First stop band for sound in a laminate of six layers

Longitudinal waves cross an infinite laminate of period 1, obeying −(p u′)′ = λ w u with λ = (2πν)². Its layers have thicknesses d = 0.25, 0.15, 0.15, 0.15, 0.25 and 0.05, moduli p = 10, 2, 50, 1, 4 and 20, and densities w = 3, 1.5, 1, 5, 5 and 5. Bound the frequencies ν₁ and ν₂ at the edges of the first gap.

Bounds are rounded outwards (lower ones down, upper ones up). Percentages come from the printed numbers, and those after “at least” are rounded down.

The edges are the two lowest antiperiodic eigenvalues λⱼ = 1/xⱼ, and by Hadamard's theorem the period's transfer matrix has (2 + tr T)/4 = Π(1 − λxⱼ). A layer with r = d/p, m = wd and φ² = λrm multiplies (u, pu′) by [[cos φ, r sin φ/φ], [−λm sin φ/φ, cos φ]]. The running product T is a power series with exact rational coefficients, shown here cut short and rounded:

through layer | r | m | T₁₁ | T₁₂ | T₂₁ | T₂₂
1 | 0.025 | 0.75 | 1 − 0.009375λ + 1.4648×10⁻⁵λ² | 0.025 − 7.8125×10⁻⁵λ | −0.75λ + 0.0023438λ² | 1 − 0.009375λ + 1.4648×10⁻⁵λ²
2 | 0.075 | 0.225 | 1 − 0.0740625λ + 0.00043960λ² | 0.1 − 0.0012031λ | −0.975λ + 0.011414λ² | 1 − 0.0234375λ + 0.00013901λ²
3 | 0.003 | 0.15 | 1 − 0.0772125λ + 0.00049073λ² | 0.103 − 0.0012962λ | −1.125λ + 0.022754λ² | 1 − 0.0386625λ + 0.00032589λ²
4 | 0.15 | 0.75 | 1 − 0.30221λ + 0.011938λ² | 0.253 − 0.015702λ | −1.875λ + 0.15801λ² | 1 − 0.17216λ + 0.0054486λ²
5 | 0.0625 | 1.25 | 1 − 0.45846λ + 0.035399λ² | 0.3155 − 0.037159λ | −3.125λ + 0.62529λ² | 1 − 0.527475λ + 0.036173λ²
6 | 0.0025 | 0.25 | 1 − 0.46659λ + 0.037107λ² | 0.318 − 0.0385761λ | −3.375λ + 0.74091λ² | 1 − 0.60666λ + 0.045636λ²

The full, unrounded product has
(2 + tr T)/4 ≈ 1 − 0.2683125 λ + 0.020685587 λ² − 0.00062907778 λ³ + 1.0129188×10⁻⁵ λ⁴ − 1.0064018×10⁻⁷ λ⁵ + …

The xⱼ are the Green's operator's eigenvalues, all positive, and Newton's identities give its traces sₙ = Σ xⱼⁿ:
s₁ = Σr Σm/4 = 0.318×3.375/4 = 0.2683125
s₂ ≈ 0.2683125 s₁ − 0.020685587 × 2 ≈ 0.030620424
s₃ ≈ 0.2683125 s₂ − 0.020685587 s₁ + 0.00062907778 × 3 ≈ 0.0045528743
s₄ ≈ 0.2683125 s₃ − 0.020685587 s₂ + 0.00062907778 s₁ − 1.0129188×10⁻⁵ × 4 ≈ 0.00071646432
s₅ ≈ 0.2683125 s₄ − 0.020685587 s₃ + 0.00062907778 s₂ − 1.0129188×10⁻⁵ s₁ + 1.0064018×10⁻⁷ × 5 ≈ 0.00011510550

Since x₁ ≤ s₁, ν₁ ≥ 0.307 (Lyapunov, Krein). The ratio sₙ/sₙ₋₁ bounds x₁ from below, being a weighted mean of the xⱼ. Likewise the roots of (s₃ − xs₂)(s₅ − xs₄) = (s₄ − xs₃)² are Ritz values, and bound x₁ and x₂ from below. From these s₂ to s₅, x² − 0.2170708x + 0.008877464 ≈ 0, so x₁ ≥ 0.16240 and x₂ ≥ 0.0546. Each leaves less of s₅ for the other: x₁⁵ + x₂⁵ ≤ s₅, with x₂ ≤ x₁, gives x₁ ≤ 0.16288 and x₂ ≤ 0.0735. The exact traces confirm all four. Without rounding, in terms of ν = 1/(2π√x), and ending at other traces, against a true gap of about 0.244342 (uncertified, from the roots of 2 + tr T):

last trace | ν₁ | ν₂ | share of the gap proved
1 | ≥ 0.307 | ≥ 0.434 | none
2 | [0.380, 0.472] | ≥ 0.452 | none
3 | [0.390, 0.413] | ≥ 0.483 | 28.6%
4 | [0.3935, 0.3988] | [0.523, 0.974] | 50.8%
5 | [0.39436, 0.39493] | [0.588, 0.681] | 79.0%
6 | [0.394498, 0.394542] | [0.625, 0.646] | 94.3%
7 | [0.3945104, 0.3945136] | [0.6359, 0.6402] | 98.8%
8 | [0.3945112, 0.3945116] | [0.63826, 0.63912] | 99.8%
9 | [0.3945113, 0.3945114] | [0.63873, 0.63891] | 99.9%

Nine traces take 32 ms and forbid 0.3945114 < ν < 0.63873, a band 47% as wide as its central frequency. By their upper bounds, the two edges supply at least 60% and 23% of s₁, and 94% and 5.2% of s₃. The travel time is Σ√(rm) ≈ 0.137 + 0.130 + 0.0212 + 0.335 + 0.280 + 0.0250, so Bragg's condition gives ν ≈ 0.539, inside the gap.